The equation of state of the t–J model on a chain with triangles, four-rings and five sites per cell

Spin-½ electrons move on an infinite one-dimensional lattice with sites A, B, C, D and E in each cell, and the operators c are projected so that no site is doubly occupied. Each cell's bonds, with the far end's cell offset in brackets, are of four types:
  α: A–B, A–E
  β: A–D, A–D(1)
  γ: B–C, C–E
  δ: D–E, B–D(1)
Coordination numbers are 4 for A and D, 3 for B and E, and 2 for C.

  H = Σ_bonds [−t T_ij + J(S_i·S_j − (1/4) n_i n_j)],

with T_ij = Σ_σ (c†_iσ c_jσ + h.c.), n_i = n_i↑ + n_i↓ and S_i the spin at i. Here t = −1 and J = 0.3. Let e(n) be the ground-state energy per site at n electrons per site. What do bounds on it prove about the chemical potential, the charge gap at n = 3/5 and phase separation?

Bounds are rounded outwards (lower ones down, upper ones up), and a tiny safety margin can shift even round values. Percentages come from the printed numbers.

Lower bounds come from Anderson's argument. In a symmetry-averaged state equivalent terms have equal means, so one cell of H − μ Σ n_i has the same mean as any cluster operator h with the same total coefficient for each type of term. That mean is at least the lowest level of h over all particle numbers. The equivalent sites are B ~ E. The coefficients are optimized on the sites A0 B0 C0 D0 E0, and then on A0 B0 C0 D0 E0 A1 C1 D1 E1, there with T_ij and S_i·S_j allowed on further pairs, in 4 s a point. Sites are named by position, so B1 is site B of cell 1. Upper bounds are from matrix-product states of bond dimension up to 56. The gap between the two is given relative to the energy that the upper bound gains over uncorrelated sites, filled at random.

At n = 3/5, with sites numbered from 1 as listed, the coefficients on five sites, at μ = 0.13, round to
  h = 0.25 T_12 + 1.75 T_15 + 2 T_14 + 0.46 T_23 + 1.54 T_35 + 2 T_45 − 0.63 S_1·S_2 + 1.23 S_1·S_5 + 0.6 S_1·S_4 − 0.01 S_2·S_3 + 0.61 S_3·S_5 + 0.6 S_4·S_5 + 0.12 n_1 n_2 − 0.27 n_1 n_5 − 0.15 n_1 n_4 − 1.08 n_2 n_3 + 0.93 n_3 n_5 − 0.15 n_4 n_5 − 0.13 n_1 + 0.42 n_2 − 0.68 n_5 − 0.13 n_3 − 0.13 n_4.
With 0, 1, 2, … electrons the lowest levels are about 0.00, −3.01, −5.128, −5.128, −5.130, −2.41. The proved minimum gives e ≥ [−5.1302 + 0.13 × 3]/5 ≥ −0.9481. A separate certificate, not shown, has less rounded coefficients, and its own minimum over all particle numbers gives −0.9477.

The table's other lower bounds, including all those on 9 sites, come from separate certificates that are not shown. Unless stated otherwise, what follows uses the better lower bound in each row. Each certificate holds at every density, as a line of slope μ below e(n).
n | lower bound, 5 sites | lower bound, 9 sites | upper bound | uncorrelated sites | gap | the better bound's line
1/10 | −0.2001 | −0.2001 | −0.1999 | −0.0012 | 0.10% | −0.0001 − 2n
1/5 | −0.4001 | −0.4001 | −0.3999 | −0.0048 | 0.051% | −0.0001 − 2n
3/10 | −0.6001 | −0.6001 | −0.5894 | −0.0108 | 1.8% | −0.0001 − 2n
2/5 | −0.8001 | −0.7446 | −0.7416 | −0.0192 | 0.42% | −0.3666 − 0.945n
1/2 | −0.8961 | −0.8175 | −0.8048 | −0.0300 | 1.6% | −0.5215 − 0.592n
3/5 | −0.9477 | −0.8545 | −0.8442 | −0.0432 | 1.3% | −0.8473 − 0.012n
7/10 | −0.8811 | −0.7794 | −0.7620 | −0.0588 | 2.5% | −1.4472 + 0.954n
4/5 | −0.7458 | −0.6711 | −0.6537 | −0.0768 | 3.0% | −1.7367 + 1.332n
9/10 | −0.5100 | −0.4965 | −0.4788 | −0.0972 | 4.6% | −2.6178 + 2.357n
Exactly, e(0) = 0.

Since e is convex, its slopes on either side of n lie between those of any chords to a lower and a higher density. The best chords give:
  n = 1/10: μ ≥ (−0.2001 − 0)/0.1 ≥ −2.01 and μ ≤ (−0.3999 + 0.2001)/0.1 ≤ −1.99
  n = 1/5: μ ≥ (−0.4001 − 0)/0.2 ≥ −2.01 and μ ≤ (−0.5894 + 0.4001)/0.1 ≤ −1.89
  n = 3/10: μ ≥ (−0.6001 − 0)/0.3 ≥ −2.01 and μ ≤ (−0.7416 + 0.6001)/0.1 ≤ −1.41
  n = 2/5: μ ≥ (−0.7446 + 0.5894)/0.1 ≥ −1.56 and μ ≤ (−0.8048 + 0.7446)/0.1 ≤ −0.60
  n = 1/2: μ ≥ (−0.8175 + 0.7416)/0.1 ≥ −0.76 and μ ≤ (−0.8442 + 0.8175)/0.1 ≤ −0.26
  n = 3/5: μ ≥ (−0.8545 + 0.8048)/0.1 ≥ −0.50 and μ ≤ (−0.7620 + 0.8545)/0.1 ≤ 0.93
  n = 7/10: μ ≥ (−0.7794 + 0.8442)/0.1 ≥ 0.64 and μ ≤ (−0.6537 + 0.7794)/0.1 ≤ 1.26
  n = 4/5: μ ≥ (−0.6711 + 0.7620)/0.1 ≥ 0.90 and μ ≤ (−0.4788 + 0.6711)/0.1 ≤ 1.93
  n = 9/10: μ ≥ (−0.4965 + 0.6537)/0.1 ≥ 1.57
The charge gap at n = 3/5, the jump of the slope, is at most 0.93 + 0.50 = 1.43. Chords cannot show that it is positive.

If two densities coexist, e is linear between them. That rules out these pairs, and any that enclose them:
  1/5 and 2/5: mixed with weights 1/2 and 1/2, they have energy at least −0.5724, but e(3/10) ≤ −0.5894;
  3/10 and 1/2: mixed with weights 1/2 and 1/2, they have energy at least −0.7088, but e(2/5) ≤ −0.7416;
  2/5 and 3/5: mixed with weights 1/2 and 1/2, they have energy at least −0.7996, but e(1/2) ≤ −0.8048;
  1/2 and 7/10: mixed with weights 1/2 and 1/2, they have energy at least −0.7985, but e(3/5) ≤ −0.8442;
  7/10 and 9/10: mixed with weights 1/2 and 1/2, they have energy at least −0.6380, but e(4/5) ≤ −0.6537.

At a given μ the density minimizes e − μn. A line a + sn and a trial value Φ of e − μn then require a + (s − μ)n ≤ Φ.
  At μ = −1 the state with n = 2/5 reaches −0.3416, so n ≥ (−0.3416 + 0.0001)/(−2 + 1) ≥ 0.34 and n ≤ (−0.3416 + 0.5215)/(−0.592 + 1) ≤ 0.45.
  At μ = −0.5 the state with n = 1/2 reaches −0.5548, so n ≥ (−0.5548 + 0.3666)/(−0.945 + 0.5) ≥ 0.42 and n ≤ (−0.5548 + 0.8473)/(−0.012 + 0.5) ≤ 0.60.
  At μ = 0.5 the state with n = 3/5 reaches −1.1442, so n ≥ (−1.1442 + 0.8473)/(−0.012 − 0.5) ≥ 0.57 and n ≤ (−1.1442 + 1.4472)/(0.954 − 0.5) ≤ 0.67.
  At μ = 1.5 the state with n = 4/5 reaches −1.8537, so n ≥ (−1.8537 + 1.4472)/(0.954 − 1.5) ≥ 0.74 and n ≤ (−1.8537 + 2.6178)/(2.357 − 1.5) ≤ 0.90.